Lattice gas on the bcc lattice, with a hard core, V₆ and V₇

The infinite bcc lattice consists of the integer points (x, y, z) with all three coordinates even or all odd, with metric R² = x² + y² + z². Each site has an occupation n = 0 or 1, and H = Σ V nᵢnⱼ, counting each pair once, with couplings labelled by symmetry class. No two particles may form a pair of class 1, 2, 3 or 4.

class | R² | example | pairs per site
1 | 3 | (0,0,0) to (1,1,1) | 4
2 | 4 | (0,0,0) to (2,0,0) | 3
3 | 8 | (0,0,0) to (2,2,0) | 6
4 | 11 | (0,0,0) to (3,1,1) | 12
6 | 16 | (0,0,0) to (4,0,0) | 3
7 | 19 | (0,0,0) to (3,3,1) | 12

Bound the least energy per site E₀ at each density θ from 0 to close packing, for (V₆, V₇) = (5, −2) and (5, 1).

With spatial averages θ = ⟨n⟩ and P = ⟨nᵢnⱼ⟩, the energy per site is E = 3V₆P₆ + 12V₇P₇. An inequality that holds in every state of a small cluster can be averaged over all the cluster's symmetry images. That makes it a linear constraint on these moments in any configuration, periodic or not. Below, a, b, c, … are the values on a cluster's sites, in order, and brackets give the classes of their pairs. Coexisting domains of two structures attain the chord between their points (θ, E). Kanamori's method proves a chord to be E₀ by writing E minus the chord as a sum of nonnegative terms.

For (5, −2), E = 15P₆ − 24P₇. A search of periodic cells suggests these structures, with moments (θ, P₆, P₇):
I: the empty lattice; (0, 0, 0); E = 0
II: particles only where 6x + 5y + 3z ≡ 0 mod 15 (15-site cell, space group I4/m); (1/15, 0, 1/45); E = −8/15
III: particles only at (0,0,0), with periods (2,2,2), (2,−2,2), (−2,2,2) (8-site cell, space group Im-3m); (1/8, 1/8, 0); E = 15/8

On the tetrahedron a (2,0,0), b (0,2,0), c (0,0,2), d (3,3,3) [ab, ac, bc excluded; ad, bd, cd in class 7], the integer N = a+b+c−d has ⟨N⟩ = 2θ and ⟨N²⟩ = 4θ − 6P₇, so N(N−1) ≥ 0 gives L₁ = θ − 3P₇ ≥ 0.
Chord I–II is exact, as E + 8θ = 8L₁ + 15P₆ ≥ 0.
On the 16-site cluster a (1,1,−1), b (0,0,0), c (2,0,0), d (0,2,0), e (2,2,0), f (−1,−1,1), g (1,−1,1), k (−1,1,1), l (1,1,1), m (3,1,1), o (1,3,1), p (0,0,2), r (2,0,2), s (0,2,2), t (2,2,2), u (1,1,3), add these lines, whose means follow the arrows:
  2f − (a + b + c + d + e + g + k + l + m + o + p + r + s + t + u) → −13θ
  3au + go + km → 5P₆
  −2(ef + ft) → −4P₇
  bt + cs + dr + ep − 2(af + fu) → 0, in a further class 5, with R² = 12
Over 31 allowed states the least sum is −1, so L₂ = 1 − 13θ + 5P₆ − 4P₇ ≥ 0.
On a (1,−1,−1), b (1,1,−1), c (1,3,−1), d (−2,0,0), e (0,0,0), f (2,0,0), g (−2,2,0), k (0,2,0), l (2,2,0), m (−1,−1,1), o (1,−1,1), p (−1,1,1), r (1,1,1), s (3,1,1), t (−1,3,1), u (1,3,1), v (−2,0,2), w (0,0,2), β (2,0,2), γ (−2,2,2), ζ (0,2,2), η (2,2,2), κ (1,1,3), add:
  2(a + c + m + t) − 3(b + e + f + k + l + o + p + r + s + u + w + β + ζ + η + κ) → −37θ
  7bκ + 3(ou + ps) → 13P₆
  −2(ag + av + aζ + aη + cd + cw + cβ + cγ + ft + lm + mη + tβ) → −24P₇
  3(eη + fζ + kβ + lw) − 2(ap + bm + bt + cp + mκ + tκ) → 0, in class 5
  2(dβ + gη + vη + βγ) − 2(ms + mu + ot + st) → 0, in a further class 8, with R² = 20
Over 137 allowed states the least sum is −3, so L₃ = 3 − 37θ + 13P₆ − 24P₇ ≥ 0.
On a cluster of 26 sites, optimized weights (not listed), checked on all 191 allowed states, give L₄ = 5 − 65θ + 29P₆ − 28P₇ ≥ 0.
Chord II–III is not proved: E − ((289/7)θ − 1135/343) = (164/343)L₂ + (297/343)L₃ + (16/343)L₄ ≥ 0 falls 8/343 short, at moments (4/49, 1/49, 1/98) for which no structure was found.
On (0,0,0), (4,0,0), (1,3,1) [ac excluded; ab in 6; bc in 7], (a−b+c)(a−b+c−1) ≥ 0 gives L₅ = θ − P₆ − P₇ ≥ 0.
Also 1/8 − θ = (1/8)L₂ + (5/8)L₅ + (9/8)P₇, so III is close-packed.

A linear program at fixed θ also bounds E₀, starting from the range that the one-site moment leaves each term alone (Fréchet's inequalities). The table gives its bound at the θ of II and III as larger clusters are admitted, and the worst gap there, relative to |E| = 15/8 of III.

θ | 1/15 | 1/8 | gap
each term alone (Fréchet) | −8/5 | −3 | 260%
plus L on ≤ 3 sites | −8/5 | −3 | 260%
plus L on ≤ 4 sites | −8/15 | −1 | 153%
plus L on ≤ 16 sites | −8/15 | 15/8 | 0
plus L on ≤ 23 sites | −8/15 | 15/8 | 0
plus L on ≤ 26 sites | −8/15 | 15/8 | 0

For (5, 1), E = 15P₆ + 12P₇. The candidates are:
I: θ = 0, E = 0
IV: particles only where 4x + y + 2z ≡ 0 mod 14 (14-site cell, space group R-3); (1/14, 0, 0); E = 0
III: θ = 1/8, E = 15/8

Chord I–IV is exact, as E = 15P₆ + 12P₇ ≥ 0.
On a (0,0,−2), b (2,0,−2), c (0,2,−2), d (2,2,−2), e (−1,−1,−1), f (1,−1,−1), g (−1,1,−1), k (1,1,−1), l (3,1,−1), m (1,3,−1), o (0,−2,0), p (−2,0,0), r (0,0,0), s (2,0,0), t (0,2,0), u (2,2,0), v (−1,−1,1), w (1,−1,1), β (−1,1,1), γ (1,1,1), ζ (3,1,1), η (1,3,1), κ (0,0,2), ξ (2,0,2), π (0,2,2), ρ (2,2,2), add:
  2u − (l + m + ζ + η) − 2(a + e + f + g + k + r + s + t + v + w + β + γ + κ) → −28θ
  4aκ + 2(bξ + cπ + dρ + ot + ps) + fm + gl + wη + βζ → 18P₆
  aζ + aη + bη + cζ + lκ + lπ + mκ + mξ − 2(eu + uv) → 4P₇
  2(eγ + fβ + gw + kv) + fζ + gη + lw + mβ − 2(au + bo + cp + oξ + pπ + uκ) → 0, in class 5
  2(bρ + cρ + dξ + dπ) + el + em + fη + gζ + lβ + mw + vζ + vη − 2(bp + co + oπ + pξ) − 4(ou + pu) → 0, in class 8
  2(bπ + cξ) + eζ + eη + lv + mv − 2(do + dp + oρ + pρ) → 0, in a further class 9, with R² = 24
Over 191 allowed states the least sum is −2, so L₆ = 1 − 14θ + 9P₆ + 2P₇ ≥ 0.
On a cluster of 26 sites, optimized weights (not listed), checked on all 191 allowed states, give L₇ = 7 − 95θ + 39P₆ ≥ 0.
Chord IV–III is not proved: E − (35θ − 265/103) = (20/103)L₆ + (35/103)L₇ + (1196/103)P₇ ≥ 0 falls 15/206 short, at moments (8/103, 1/103, 0) for which no structure was found.

The searches whose results were kept took 0.7 s, with candidate clusters and inequalities already listed.